CH⁶⁺ at a bond length of 0.15: a lower bound from the local energy, built term by term

An electron moves around two fixed nuclei on the z axis: A, of charge 6, at z = −0.075, and B, of charge 1, at z = 0.075. Its distances are a from A and b from B. E is the ground-state energy. In atomic units, without the constant Coulomb energy between A and B,
  H = −∇²/2 + V, with V = −6/a − 1/b.
A large variational calculation gives E ≈ −22.7962 (computed), and the continuum starts at 0. The task is to prove a lower bound without a basis set.

Use the prolate spheroidal coordinates λ = 20(a + b)/3 and μ = 20(a − b)/3, and let p = λ² − μ², so that λ ≥ 1, −1 ≤ μ ≤ 1 and V = 200μ/(3p) − 280λ/(3p). The lowest state is unique and has no nodes, so it is a function of λ and μ. With Δ = ∇²,
  |∇λ|² = 1600(λ² − 1)/(9p), |∇μ|² = 1600(1 − μ²)/(9p), ∇λ·∇μ = 0, Δλ = 3200λ/(9p), Δμ = −3200μ/(9p).

The local energy of φ = exp(−S) is
  W = Hφ/φ = V + ΔS/2 − |∇S|²/2.
For any state ψ of this form, integration by parts gives ⟨ψ|H − W|ψ⟩ = ∫|∇ψ − ψ∇φ/φ|²/2 ≥ 0, so E ≥ inf W (Barta's inequality). Here S must be finite inside the region. It may have cusps, but no kink across a surface, which would add a delta function to W. W is concave in the coefficients of S, so optimizing them is a convex problem with one constraint for each configuration, and only a few constraints are active. Adding a multiple of f to S changes W at the rate Δf/2 − ∇S·∇f. It can raise the best bound by at most its coefficient times the sum of these rates, weighted by the active constraints' Lagrange multipliers. Limits are for ε → 0⁺. Where W diverges, the constraint is that its leading coefficient is not negative, and the rates are those of that coefficient. The rates use the printed coefficients. Multipliers and optimized values are only computed. The multipliers add up to 1, apart from those where W diverges, and negligible ones are left out. “Proved” means that W ≥ the bound, with its denominators cleared, was verified rigorously for all configurations by Bernstein subdivision. Proved bounds are rounded down, and the gaps and their percentages come from the bounds and E as printed.

Start with S = αλ + βμ, for which
  W = −800α²(λ² − 1)/(9p) − 800β²(1 − μ²)/(9p) + 40(40α − 21)λ/(9p) + 200(3 − 8β)μ/(9p).
With β = 0.375 and α = 0.525, E ≥ −24.5 is proved, which leaves a gap of 1.7 to the computed E.
At the optimum, the active constraints are:
  (1) λ = 6, μ = 1 (on the axis, 0.38 from B): W = −800α²/9 + 640α/21 − 320β/63 − 296/21, multiplier 1
  (2) λ = 1, μ = ε − 1 (at A): εW → 800α/9 + 800β/9 − 80, multiplier 0.38
  (3) λ = 1 + ε, μ = 1 (at B): εW → 800α/9 − 800β/9 − 40/3, multiplier 0.32
Constraint (1) lies on μ = 1, where
  W = −800α²/9 + 200(3 − 8β)/(9(λ² − 1)) + 40(40α − 21)λ/(9(λ² − 1)).

Each new term comes from a scan of simple ones, with constants sized from the variational wave function. Every candidate in turn is added, with all the coefficients roughly optimized, and one is picked by how much of the gap it closes, with a penalty for a long Δf. The other candidates shown are sampled afterwards, favouring those that gain, but leaving out any that beat it or nearly tie. Pairs of the candidates shown are tried too, though some may be skipped. A pair is kept only if it looks clearly better than those tried that include the term picked and have no tiny coefficient. The search also tries dropping a term that it added earlier, or changing any constant in it. These tries are reported only when they are adopted.

Round 1. About 45 candidates are tried for a term γf, including these:
  f = ln(1.5 − μ), Δf = (3200μ/(1.5 − μ) − 1600(1 − μ²)/(1.5 − μ)²)/(9p).
  f = ln(3 − μ²), Δf = (3200(3μ² − 1)/(3 − μ²) + 6400(μ⁴ − μ²)/(3 − μ²)²)/(9p).
  f = μ⁴, Δf = 6400(3μ² − 5μ⁴)/(9p).
  f = λ², Δf = 3200(3λ² − 1)/(9p). It makes ε²W → −3200γ²/9 at λ = 1/ε + 1, μ = 0, so γ = 0.
  f = ln(4 − μ), Δf = (3200μ/(4 − μ) − 1600(1 − μ²)/(4 − μ)²)/(9p).
  f = ln(10 + λ − μ), Δf = (3200(λ + μ)/(10 + λ − μ) + 1600(μ² − λ²)/(10 + λ − μ)²)/(9p).
  f = ln(1 + λ − μ), Δf = (3200(λ + μ)/(1 + λ − μ) + 1600(μ² − λ²)/(1 + λ − μ)²)/(9p).
With all the coefficients optimized again:
  f | rates at (1), (2), (3) | weighted sum | best γ | bound
  ln(1.5 − μ) | 10, −36, 180 | 54 | 0.12 | −23.31
  ln(3 − μ²) | 5.1, 89, 89 | 67 | 0.050 | −23.20
  μ⁴ | −20, −360, −360 | −270 | −0.010 | −23.56
  ln(4 − μ) | 1.7, −18, 30 | 4.5 | 0.63 | −23.07
  ln(10 + λ − μ) | −4.2, 0, 18 | 1.6 | no gain (meaning under about 1% of what is left to gain)
  ln(1 + λ − μ) | −12, 0, 180 | 46 | no gain
Keep ln(4 − μ), so that S = αλ + βμ + γ ln(4 − μ).
With γ = 0.63, β = 0.5384 and α = 0.5, E ≥ −23.08 is proved, which leaves a gap of 0.28.
At the optimum, the active constraints are:
  (1) λ = 2.42, μ = 0.18 (0.17 from B): multiplier 0.7
  (2) λ = 2.4, μ = −1 (on the axis, 0.11 from A): multiplier 0.3
Constraint (2) lies on μ = −1, where
  W = −800α²/9 + 40(40β − 8γ − 15)/(9(λ² − 1)) + 40(40α − 21)λ/(9(λ² − 1)).

Round 2. About 45 candidates are tried for a term δf, including these:
  f = ln(3 + λ + μ), Δf = (3200(λ − μ)/(3 + λ + μ) + 1600(μ² − λ²)/(3 + λ + μ)²)/(9p).
  f = λμ, Δf = 0.
  f = ln(50 + λ² − μ²), Δf = (6400(λ² − μ² − λ⁴ + μ⁴)/(50 + λ² − μ²)² − 3200(2 − 3λ² − 3μ²)/(50 + λ² − μ²))/(9p).
  f = ln(λ), Δf = 1600(1/λ² + 1)/(9p).
  f = ln(1 + λ), Δf = 1600/(9(λ² − μ²)).
With all the coefficients optimized again:
  f | rates at (1), (2) | weighted sum | best δ | bound
  ln(3 + λ + μ) | −5.8, 4.1 | −2.8 | −0.040 | −22.986
  λμ | −40, 89 | −1.3 | no gain
  ln(50 + λ² − μ²) | 1.7, 4.0 | 2.4 | 0.097 | −22.866
  ln(λ) | −13, −15 | −14 | −0.014 | −22.882
  ln(1 + λ) | −6.4, −7.5 | −6.7 | −0.036 | −22.822
Keep ln(1 + λ), so that S = αλ + βμ + γ ln(4 − μ) + δ ln(1 + λ).
With δ = −0.0364, γ = 0.61, β = 0.53356 and α = 0.5067, E ≥ −22.823 is proved, which leaves a gap of 0.027.
At the optimum, the active constraints are:
  (1) λ = 2.02, μ = 0.18 (0.14 from B): multiplier 0.57
  (2) λ = 2, μ = −1 (on the axis, 0.075 from A): multiplier 0.22
  (3) λ = 1/ε + 1, μ = 0 (far away, in the midplane): W → −800α²/9, multiplier 0.21
Constraint (3) lies on λ = 1/ε + 1, where
  W → −800α²/9.

Round 3. About 40 candidates are tried for a term ηf, including these:
  f = ln(5 + λ²), Δf = (3200(3λ² − 1)/(5 + λ²) + 6400(λ² − λ⁴)/(5 + λ²)²)/(9p).
  f = ln(2 − μ), Δf = (3200μ/(2 − μ) − 1600(1 − μ²)/(2 − μ)²)/(9p).
  f = μ²/(10 + λ), Δf = (3200(1 − 3μ²)/(10 + λ) − 3200λμ²/(10 + λ)² + 3200μ²(λ² − 1)/(10 + λ)³)/(9p).
  f = ln(10 + λ² − μ²), Δf = (6400(λ² − μ² − λ⁴ + μ⁴)/(10 + λ² − μ²)² − 3200(2 − 3λ² − 3μ²)/(10 + λ² − μ²))/(9p).
  f = μ⁴/λ², Δf = 3200(2μ²/λ² − μ⁴/λ⁴ − 3μ⁴/λ²)/(3p).
  f = ln(5 + λ² − μ²), Δf = (6400(λ² − μ² − λ⁴ + μ⁴)/(5 + λ² − μ²)² − 3200(2 − 3λ² − 3μ²)/(5 + λ² − μ²))/(9p).
The rates are left out, because not all their weighted sums are reliable.
With all the coefficients optimized again:
  f | best η | bound
  ln(5 + λ²) | 0.00014 | −22.8209
  ln(2 − μ) | −0.030 | −22.8004
  μ²/(10 + λ) | −0.043 | −22.8166
  ln(10 + λ² − μ²) | 0.00013 | −22.8211
  μ⁴/λ² | −0.00032 | −22.8217
  ln(5 + λ² − μ²) | 0.00012 | −22.8212
Keep ln(2 − μ), so that S = αλ + βμ + γ ln(4 − μ) + δ ln(1 + λ) + η ln(2 − μ).
With η = −0.03, δ = −0.0369, γ = 0.706, β = 0.54327 and α = 0.506464, E ≥ −22.8006 is proved, which leaves a gap of 0.0044.
At the optimum, the active constraints are:
  (1) λ = 2.01, μ = 0.08 (0.14 from B): multiplier 0.47
  (2) λ = 2.02, μ = −0.88 (0.086 from A): multiplier 0.28
  (3) λ = 1/ε + 1, μ = 0 (far away, in the midplane): W → −800α²/9, multiplier 0.21
  (4) λ = 2, μ = 1 (on the axis, 0.075 from B): multiplier 0.04

Round 4. About 35 candidates are tried for a term ζf, including these:
  f = μ²/λ, Δf = 3200(1/λ − μ²/λ³ − 3μ²/λ)/(9p).
  f = 1/λ, Δf = −3200/(9λ³p).
  f = ln(10 + λ² − μ²).
  f = λ/(1 + λ), Δf = 3200/(9(1 + λ)²(λ² − μ²)).
  f = μ⁵, Δf = 16000(2μ³ − 3μ⁵)/(9p).
  f = μ²/(10 + λ).
With all the coefficients optimized again:
  f | rates at (1), (2), (3), (4) | weighted sum | best ζ | bound
  μ²/λ | 20, −20, 0, −45 | 2 | no gain
  1/λ | 11, 14, 0, 15 | 9.7 | 0.00010 | −22.7996
  ln(10 + λ² − μ²) | 7.6, 18, 0, 24 | 9.6 | 0.00014 | −22.7993
  λ/(1 + λ) | −2.4, −3.1, 0, −3.2 | −2.1 | −0.00066 | −22.7991
  μ⁵ | 0.220, 44.3, 0, −296 | 0.67 | no gain
  μ²/(10 + λ) | 3.4, −5.3, 0, −10 | −0.29 | −0.0037 | −22.8001
Keep λ/(1 + λ), so that S = αλ + βμ + γ ln(4 − μ) + δ ln(1 + λ) + η ln(2 − μ) + ζλ/(1 + λ).
With ζ = −0.00066, η = −0.03, δ = −0.03668, γ = 0.706, β = 0.54327 and α = 0.506449, E ≥ −22.7992 is proved, which leaves a gap of 0.0030.

In all, S = 0.506449λ + 0.54327μ + 0.706 ln(4 − μ) − 0.03668 ln(1 + λ) − 0.03 ln(2 − μ) − 0.00066λ/(1 + λ)
gives E ≥ −22.7992. The gap is 0.18% of the first one, and 0.013% of the binding energy. Optimized, all the terms give −22.7991, and leaving out one that was added earlier would give:
  without ln(4 − μ): −22.967
  without ln(1 + λ): −22.860
  without ln(2 − μ): −22.821